Grand potential of free fermions on the NbO net with two types of bond at T = 1

The infinite NbO net has sites A, B and C in each cell (r₁,r₂,r₃). With a bare letter meaning cell 0, the bonds of type 1 are the translates of A–B, A–B(−1,−1,0), A–C, A–C(−1,0,−1) and B–C(0,1,0); those of type 2 are the translates of B–C(0,0,−1). Spinless fermions hop with the one-particle matrix h, whose elements are −2 on type 1 and −1 on type 2, at zero chemical potential. With Boltzmann's constant 1, bound W = −T ln 2 − Ω, where Ω is the grand potential per site.

Bounds are rounded outwards (lower ones down, upper ones up), and the gaps between them come from the printed numbers.

Over h's eigenvalues ε, Ω = ⟨ε⟩/2 − T⟨ln 2cosh(ε/2T)⟩. So W is the mean of g(x) = ln cosh((1/2)√x) over the spectrum of x = h². As a sum of T ln(1 + x/ν²) over Matsubara frequencies ν, g has derivatives of alternating sign. The largest absolute row sum of h is 8, so x ≤ 64.

Summing the squares in a row of hᵏ gives the diagonal of h²ᵏ.
At A, h²: 4×2² = 16; h⁴: 16² + 8×4² + 4×2² = 400; h⁶: 4×50² + 8×12² + 12×8² + 8×4² = 12048; h⁸: 400² + 4×152² + 4×148² + 4×106² + 8×40² + 14×32² + 8×16² + 16×8² + 4×4² = 415248.
At B and C, h²: 3×2² + 1² = 13; h⁴: 13² + 8×4² + 4×2² = 313; h⁶: 2×50² + 44² + 25² + 8×12² + 10×8² + 9×4² + 2² = 9501; h⁸: 313² + 6×152² + 2×136² + 2×106² + 2×68² + 2×52² + 4×40² + 8×32² + 4×20² + 20×16² + 8×8² + 4×4² = 332601.

For k = 0, 1, …, the moments mₖ = ⟨xᵏ⟩ begin 1, 14, 342, 10350, 360150, 13777614, 562343638, 24016836270. The means of (64 − x)xᵏ begin 50, 554, 11538, 302250, 9271986, 319423658.

A Gauss, Radau or Lobatto rule replaces the spectrum by a few weighted nodes with the same moments up to order K, fixing none, one or both ends of x's range as nodes. The others are the roots of a polynomial that is orthogonal under the weight which vanishes at those ends. The rule integrates a Hermite interpolant of g, whose remainder has one sign, so rules with a node at 0 give lower bounds and the others upper bounds.
K = 1: Lobatto gives (25/32) g(0) + (7/32) g(64), so W ≥ 0.723.
   Gauss gives g(14), so W ≤ 1.202.
K = 2: Radau gives (73/171) g(0) + (98/171) g(171/7), so W ≥ 1.023.
   Radau gives 0.94482 g(277/25) + (73/1323) g(64) ≈ 0.9509 + 0.1825, so W ≤ 1.134.
K = 3: Lobatto gives 0.3656 g(0) + 0.6161 g(5769/277) + 0.01825 g(64) ≈ 0 + 0.985 + 0.060, so W ≥ 1.045.
   Gauss, from the roots of 73x² − 2781x + 13968, gives 0.6927 g(5.953) + 0.3073 g(32.14) ≈ 0.423 + 0.659, so W ≤ 1.082.
K = 4: Radau, from the roots of 291x² − 15650x + 167175, gives 0.2847 g(0) + 0.5723 g(14.70) + 0.14295 g(39.080) ≈ 0 + 0.7127 + 0.3480, so W ≥ 1.060.
   Radau, from the roots of 767x² − 24774x + 97503, gives 0.60529 g(4.587) + 0.38686 g(27.71) + 0.0078501 g(64) ≈ 0.296 + 0.752 + 0.026, so W ≤ 1.074.
K = 5: Lobatto, from the roots of 357511x² − 17180414x + 162761583, gives 0.2635 g(0) + 0.539490 g(12.9792) + 0.19393 g(35.076) + 0.003056 g(64) ≈ 0 + 0.61236 + 0.44037 + 0.01011, so W ≥ 1.0628.
   Gauss, from the roots of 47597x³ − 3099114x² + 47890533x − 103199424, gives 0.4511 g(2.563) + 0.462489 g(19.7747) + 0.0864604 g(42.7735) ≈ 0.13130 + 0.71313 + 0.22293, so W ≤ 1.0674.

Gaps are relative to the last row's midpoint, W ≈ 1.07, and some odd K are skipped.
K | W ≥ | W ≤ | gap/W
6 | 1.0646 | 1.0665 | 0.18%
7 | 1.06497 | 1.06565 | 0.064%
8 | 1.06525 | 1.06552 | 0.025%
10 | 1.065339 | 1.065381 | 0.0039%
12 | 1.0653534 | 1.0653600 | 0.00062%
14 | 1.0653557 | 1.0653568 | 0.00010%
These rules and 14 exact moments took 0.3 s. The high-temperature series begins 7/4 − 57/32 + 115/32 − 29155/3072 ≈ −5.928, with growing terms. At K = 8, knowing only x ≤ 128 gives W ≤ 1.06558, and having no ceiling W ≤ 1.06565, which multiply the gap by 1.2 and 1.5.

The derivatives of ½√x tanh(√x/2T) and of √x alternate too. At K = 14, the first gives the energy −1.515911 ≤ ⟨H − μN⟩ ≤ −1.515897 per site, hence for the entropy s = (⟨H − μN⟩ − Ω)/T, 0.242591 ≤ s ≤ 0.242607. The second gives −1.639 ≤ Ω ≤ −1.615 at T = 0.